Building the Kantorovich potential of three electrons on 8 sites of a square lattice

A finite lattice model has three electrons, at most one per site. The sites are A (0,0), B (1,0), C (2,0), D (0,1), E (1,1), F (2,1), G (3,1), H (1,2):

  A B C
  D E F G
    H

The Coulomb pair energy 60/r is rounded to w = 60, 42, 30, 27, 20, 19 at squared distances r² = 1, 2, 4, 5, 9, 10. The mean occupations are ρ = A 0.2, B 0.55, C 0.35, D 0.25, E 0.75, F 0.55, G 0.1, H 0.25. A plan is a mixture of configurations (lists of occupied sites) with these means, and V is the least mean repulsion of any plan. No quantum state with these occupations has less.

The pair energies are
   B  C  D  E  F  G  H
A 60 30 60 42 27 19 27
B    60 42 60 42 27 30
C       27 42 60 42 27
D          60 30 20 42
E             60 30 60
F                60 42
G                   27

Given any potential u on the sites, call a configuration's repulsion minus its sum of u its net energy. If c is the lowest of the 56 net energies, averaging gives V ≥ c + Σ u_i ρ_i. Start from the potential of ρ less the one unit of charge nearest the site (its own first), rounded: u = A 66, B 95, C 82, D 74, E 107, F 92, G 53, H 68. The lowest is BDF, with c = 114 − 95 − 74 − 92 = −147, so V ≥ −147 + 265.8 = 118.8.

If every lowest configuration has at most k electrons in a set S, but ρ(S) > k, raising u on S by δ gains δ(ρ(S) − k), until a fuller configuration ties. Each step scans many sets for an S with a large gain. It lists the configurations that are lowest, then one that ties with them soonest and its present net energy.
1. S = EH has ρ = 1 but gets none from BDF. ACE has 1 there, at 114 − 66 − 82 − 107 = −141, so δ = 6. Now u = (66, 95, 82, 74, 113, 92, 53, 74), c = −147, V ≥ 124.8.
2. S = BCEF has ρ = 2.2 but gets 2 from ACE, BDF, BFH. BEF has 3 there, at 162 − 95 − 113 − 92 = −138, so δ = 9. Now u = (66, 104, 91, 74, 122, 101, 53, 74), c = −165, V ≥ 126.6.
3. S = DEH has ρ = 1.25 but gets 1 from ACE, BDF, BEF, BFH. CDE has 2 there, at 129 − 91 − 74 − 122 = −158, so δ = 7. Now u = (66, 104, 91, 81, 129, 101, 53, 81), c = −172, V ≥ 128.35.
4. S = ADEFGH has ρ = 2.1 but gets 2 from ACE, BDF, BEF, BFH, CDE, CEH. AEF has 3 there, at 129 − 66 − 129 − 101 = −167, so δ = 5. Now u = (71, 104, 91, 86, 134, 106, 58, 86), c = −182, V ≥ 128.85.
5. S = G has ρ = 0.1 but gets none from ACE, AEF, BDF, BEF, BFH, CDE, CEH. BEG has 1 there, at 117 − 104 − 134 − 58 = −179, so δ = 3. Now u = (71, 104, 91, 86, 134, 106, 61, 86), c = −182, V ≥ 129.15.

The lowest configurations can now be mixed into ρ, and such a plan attains the bound:
probability | configuration | repulsion | sum of u
0.25 | BFH | 42 + 30 + 42 = 114 | 296
0.25 | CDE | 27 + 42 + 60 = 129 | 311
0.2 | BEF | 60 + 42 + 60 = 162 | 344
0.1 | ACE | 30 + 42 + 42 = 114 | 296
0.1 | AEF | 42 + 27 + 60 = 129 | 311
0.1 | BEG | 60 + 27 + 30 = 117 | 299
Hence V = 0.25·114 + 0.25·129 + 0.2·162 + 0.1·114 + 0.1·129 + 0.1·117 = 129.15, which is 49.21 below the mean field, Σ_{i<j} w_ij ρ_i ρ_j = 178.36. Relative to that 49.21, the gap was 21% initially, 8.8% after step 1, 1.6% after step 3 and 0.61% after step 4.

Since c doesn't depend on ρ, the same u is a tangent bound for every other density:
charge moved | tangent bound | exact | an optimal plan
0.05 from A to D | 129.15 + 0.05·15 = 129.9 | 129.9 | 0.3 CDE + 0.25 BFH + 0.2 BEF + 0.1 AEF + 0.1 BEG + 0.05 ACE
0.1 from H to C | 129.15 + 0.1·5 = 129.65 | 130.65 | 0.3 BEF + 0.2 ACE + 0.15 BFH + 0.15 CDE + 0.1 BDF + 0.1 CEG
0.2 from H to G | 129.15 − 0.2·25 = 124.15 | 126.15 | 0.2 BDF + 0.2 BEF + 0.2 CEG + 0.1 ACE + 0.1 AEF + 0.1 BEG + 0.05 BFH + 0.05 CDE
0.45 from E to F | 129.15 − 0.45·28 = 116.55 | 127.05 | 0.25 BFH + 0.2 BDF + 0.2 CEF + 0.1 ACF + 0.1 AEF + 0.1 BFG + 0.05 CDF